A donor in a parabolic dot

The confinement has ω_x = 0.1, ω_y = 0.25 and ω_z = 1. In effective atomic units and without spin, H = ½p² + 0.005x² + 0.03125y² + ½z² − 1/r. Enclose E, the lowest level with odd parity under x → −x, odd parity under y → −y and even parity under z → −z, in the 3D continuum.

Bounds, including intermediate ones, are rounded outwards (lower ones down, upper ones up). Gaps and percentages come from the printed numbers.

Expanded, H = H₀ − 1/r with H₀ = ½p² + 0.005x² + 0.03125y² + ½z². Its normal modes have Ω = 0.1 along x, with one quantum of 0.1 for the odd parity; Ω = 0.25 along y, with one quantum of 0.25 for the odd parity; Ω = 1 along z. So its spectrum in the sector starts at E₀ = 1.025.

Dropping the harmonic terms leaves the Coulomb level n = 3, so E ≥ −1/18. Giving 0.15p² to the attraction puts its level n = 3 at −(1/18)/0.3. Then H₀ − 0.15p² starts at 1.025·√0.7 ≥ 0.8575. Together, E ≥ 0.6723. From above, the trial function r² e^(−λr) with nℓ, abs(m) = 3d, 2 has ⟨H⟩ = 0.5λ² − (1/3)λ + 1.2175/λ², and λ = 1.3 gives E ≤ 1.1321.

To prove E ≥ ε, show that H − ε has no negative eigenvalue. For a share t of the kinetic energy, write H − ε = [t(p² + λ²)/2 − 1/r] + W. The bracket is diagonal in the Sturmians, which are Coulomb functions with the common exponent λ and ⟨1/r⟩ = 1. Its entries are tλn − 1, with n = radial nodes + ℓ + 1, so only the first few are negative. If W ≥ 0, then W ≥ WP(PWP)⁻¹PW for any projector P (Aronszajn), and with P on a few Sturmians that leaves a finite matrix. For one function φ, with w = ⟨s, Wφ⟩ on each Sturmian s, the determinant changes sign, so that one negative eigenvalue is lifted, if ⟨φ, Wφ⟩ + Σw²/(tλn − 1) < 0. Sturmians left out of a table have w = 0.

Take t = 0.193, λ = 1.5 and ε = 0.698. Then H₀ − 0.0965p² starts at 1.025·√0.807 ≥ 0.92079. That is at least ε + tλ²/2 = 0.915125, so W ≥ 0. For the single Sturmian φ with nℓ, abs(m) = 3d, 2,
  Wφ = [3.6315/r − 1.823 + 0.005x² + 0.03125y² + ½z²]φ.
The table has each operator's element between s and φ at λ = 1. By scaling, w is their sum with the weights −1.823/1.5 ≈ −1.21533, 0.005/1.5³ ≈ 0.00148148, 0.03125/1.5³ ≈ 0.00925926 and 0.5/1.5³ ≈ 0.148148, plus 3.6315 for s = φ.
s (nℓ, abs(m)) | overlap | x² | y² | z² | w | tλn − 1 | w²/(tλn − 1)
3d, 2 | 3 | 18 | 18 | 6 | 1.0677 | −0.1315 | −8.6691
4d, 2 | −√6/2 | −9√6 | −9√6 | −3√6 | 0.16302 | 0.158 | 0.16820
5d, 2 | 0 | 18√21/7 | 18√21/7 | 6√21/7 | 0.70848 | 0.4475 | 1.1217
5g, 4 | 0 | 15 | −15 | 0 | −0.11667 | 0.4475 | 0.030418
5g, 2 | 0 | −15√7/7 | −15√7/7 | 30√7/7 | 1.6189 | 0.4475 | 5.8566
6d, 2 | 0 | −9√14/14 | −9√14/14 | −3√14/14 | −0.14462 | 0.737 | 0.028378
6g, 4 | 0 | −3√10/2 | 3√10/2 | 0 | 0.036893 | 0.737 | 0.00185
6g, 2 | 0 | 3√70/14 | 3√70/14 | −3√70/7 | −0.51196 | 0.737 | 0.35564
The last column and ⟨φ, Wφ⟩ = 1.0677 add up to −0.039 < 0. That lifts the bracket's only negative entry, so E ≥ 0.698.

Now P takes all Sturmians with n ≤ N. The upper bound is Rayleigh–Ritz's in the same shells, with its own λ, and both are checked in interval arithmetic.
N | functions | λ | t | lower | upper | gap/binding | seconds, given λ
3 | 1 | 1.6 | 0.176 | 0.705 | 1.14 | 1.6 | 0.01
4 | 2 | 1.3 | 0.222 | 0.715 | 1.08 | 1.3 | 0.01
5 | 5 | 1.8 | 0.14 | 0.723 | 0.86 | 0.49 | 0.01
7 | 14 | 2 | 0.114 | 0.7368 | 0.779 | 0.15 | 0.02
9 | 30 | 1.5 | 0.1704 | 0.7416 | 0.757 | 0.055 | 0.02
12 | 70 | 2 | 0.1107 | 0.7450 | 0.7490 | 0.014 | 0.05
16 | 168 | 2.5 | 0.0765 | 0.74595 | 0.74632 | 0.0013 | 0.1
22 | 440 | 3 | 0.05556 | 0.746071 | 0.746083 | 4.3e-5 | 2
The binding energy obeys 0.278917 ≤ E₀ − E ≤ 0.278929, and relative gaps use its lower end. The earlier lower bounds fall short of the best upper one by 287% (free atom), 26% (shared kinetic energy) and 17% (one-function projection). For a host like ZnSe (mass 0.16, permittivity 9) the energy unit is 53.8 meV, so this level lies about 15.0 meV below E₀.

Keeping only the lowest angular momenta, at N = 16 and the same λ, with t searched afresh:
max ℓ | its weight in ψ at N = 22 (uncertified) | lower | upper
2 | 0.7591 | 0.689 | 1.06
4 | 0.1853 | 0.725 | 0.837
6 | 0.0427 | 0.7382 | 0.775
8 | 0.0099 | 0.7432 | 0.7553
10 | 0.0023 | 0.7450 | 0.7489

The best Ritz function's moments (uncertified), with the first trial's in brackets, are ⟨1/r⟩ ≈ 0.309 (0.433), ⟨x²⟩ ≈ 8.93 (3.55), ⟨y²⟩ ≈ 5.11 (3.55) and ⟨z²⟩ ≈ 0.492 (1.18).

Other levels, bounded the same way:
sector | level | lower | upper | level − E ≥ | ≤
even in x, even in y, even in z | 1 | −0.22128 | −0.22126 | −0.96737 | −0.96733
even in x, even in y, odd in z | 1 | 1.11550 | 1.11551 | 0.36941 | 0.36944
odd in x, even in y, even in z | 1 | 0.40588 | 0.40591 | −0.34021 | −0.34016

The sector's lowest level of H + gz² is concave in g, and its slope is the mean ⟨z²⟩. So the chords between lower bounds at ±g and E ≤ 0.746083 enclose that mean.
g | lower at g | lower at −g | mean ≥ | ≤
0.002 | 0.747055 | 0.745086 | 0.486 | 0.499
0.0001 | 0.746120 | 0.746022 | 0.37 | 0.61
0.00002 | 0.746081 | 0.746061 | −0.1 | 1.1